A particle on a graph of seven sites and seven bonds with two leads

A particle hops with amplitude −1 along the bonds 1–2, 2–3, 2–4, 4–5, 5–6, 5–7, 6–7, and along semi-infinite chains: one at site 2 and one at site 4. The graph's sites have energies ε, and the chains' sites 0. Is the bottom of the spectrum, E₀, a bound state below the band edge −2?
  (a) ε = (0, −1, −1, 1, 0, 1, −1)
  (b) ε = (0, 0, 0, 1, 1, 0, 0)
  (c) ε = (1, 2, 1, 0, 0, 1, 1)
  (d) ε = (0, 1, 2, 0, 0, 2, 2)

Bounds are rounded outwards (lower ones down, upper ones up). Percentages come from the rounded numbers as printed.

(a) No hopping is positive, so for any positive ψ, H minus the ratios Hψ/ψ is a sum of squares. The least ratio is therefore a lower bound, even if ψ is not normalizable. Let ψ change by a factor x with each step out along a chain, where the ratio is then −x − 1/x. With x = 3/7 and ψ = (11, 30, 17, 12, 9, 5, 8), Hψ on the graph is
  −30, −30 − 11 − 17 − 12 − 90/7 = −580/7, −17 − 30 = −47, 12 − 30 − 9 − 36/7 = −225/7, −12 − 5 − 8 = −25, 5 − 9 − 8 = −12, −8 − 9 − 5 = −22
The least ratio is −25/9 there and −58/21 outside, so E₀ ≥ −25/9 ≥ −2.7778.

For an upper bound, take x = 3/7 and ψ = (3, 8, 5, 3, 2, 1, 2). A chain at site i has the amplitudes ψᵢx, ψᵢx², …, which add ψᵢ²x²/(1 − x²) to the squared norm and −2ψᵢ²x/(1 − x²) to the energy. Over the chains Σψᵢ² = 73, so ⟨H⟩ = [−2(24 + 40 + 24 + 6 + 2 + 4 + 2) − 64 − 25 + 9 + 1 − 4 − 73·(21/20)]/[116 + 73·(9/40)] ≤ −2.7460. As that is below −2, the particle binds.

Hence −2.7778 ≤ E₀ ≤ −2.7460, a gap of 4.3% of the trial state's binding energy (2.746 − 2 = 0.746). Numerically (uncertified) E₀ ≈ −2.7501, so the lower bound has 87% of the slack.

(b) With x = 2/3 and ψ = (13, 28, 13, 16, 12, 11, 11), Hψ is
  −28, −13 − 13 − 16 − 56/3 = −182/3, −28, 16 − 28 − 12 − 32/3 = −104/3, 12 − 16 − 11 − 11 = −26, −12 − 11 = −23, −12 − 11 = −23
The least ratio is −13/6 there and −13/6 outside, so E₀ ≥ −13/6 ≥ −2.1667.

For an upper bound, take x = 2/3 and ψ = (4, 9, 4, 5, 4, 3, 3). Over the chains Σψᵢ² = 106, so ⟨H⟩ = [−2(36 + 36 + 45 + 20 + 12 + 12 + 9) + 25 + 16 − 106·(12/5)]/[172 + 106·(4/5)] = −2767/1284 ≤ −2.1549. As that is below −2, the particle binds.

Hence −2.1667 ≤ E₀ ≤ −2.1549, a gap of 7.6% of the trial state's binding energy (2.1549 − 2 = 0.1549). Numerically E₀ ≈ −2.1588, so the lower bound has 67% of the slack.

(c) With x = 7/9 and ψ = (4, 12, 4, 30, 27, 13, 13), Hψ is
  4 − 12 = −8, 24 − 4 − 4 − 30 − 28/3 = −70/3, 4 − 12 = −8, −12 − 27 − 70/3 = −187/3, −30 − 13 − 13 = −56, 13 − 27 − 13 = −27, 13 − 27 − 13 = −27
The least ratio is −187/90 there and −130/63 outside, so E₀ ≥ −187/90 ≥ −2.0778.

For an upper bound, take x = 3/4 and ψ = (1, 3, 1, 7, 6, 3, 3). Over the chains Σψᵢ² = 58, so ⟨H⟩ = [−2(3 + 3 + 21 + 42 + 18 + 18 + 9) + 1 + 18 + 1 + 9 + 9 − 58·(24/7)]/[114 + 58·(9/7)] = −1361/660 ≤ −2.0621. As that is below −2, the particle binds.

Hence −2.0778 ≤ E₀ ≤ −2.0621, a gap of 25% of the trial state's binding energy (2.0621 − 2 = 0.0621). Numerically E₀ ≈ −2.0654, so the lower bound has 79% of the slack.

(d) With x = 8/11 and ψ = (8, 16, 4, 25, 18, 6, 6), Hψ is
  −16, 16 − 8 − 4 − 25 − 128/11 = −359/11, 8 − 16 = −8, −16 − 18 − 200/11 = −574/11, −25 − 6 − 6 = −37, 12 − 18 − 6 = −12, 12 − 18 − 6 = −12
The least ratio is −574/275 there and −185/88 outside, so E₀ ≥ −185/88 ≥ −2.1023.

For an upper bound, take x = 3/4 and ψ = (2, 5, 1, 8, 6, 2, 2). Over the chains Σψᵢ² = 89, so ⟨H⟩ = [−2(10 + 5 + 40 + 48 + 12 + 12 + 4) + 25 + 2 + 8 + 8 − 89·(24/7)]/[138 + 89·(9/7)] = −1223/589 ≤ −2.0764. As that is below −2, the particle binds.

Hence −2.1023 ≤ E₀ ≤ −2.0764, a gap of 34% of the trial state's binding energy (2.0764 − 2 = 0.0764). Numerically E₀ ≈ −2.0796, so the lower bound has 88% of the slack.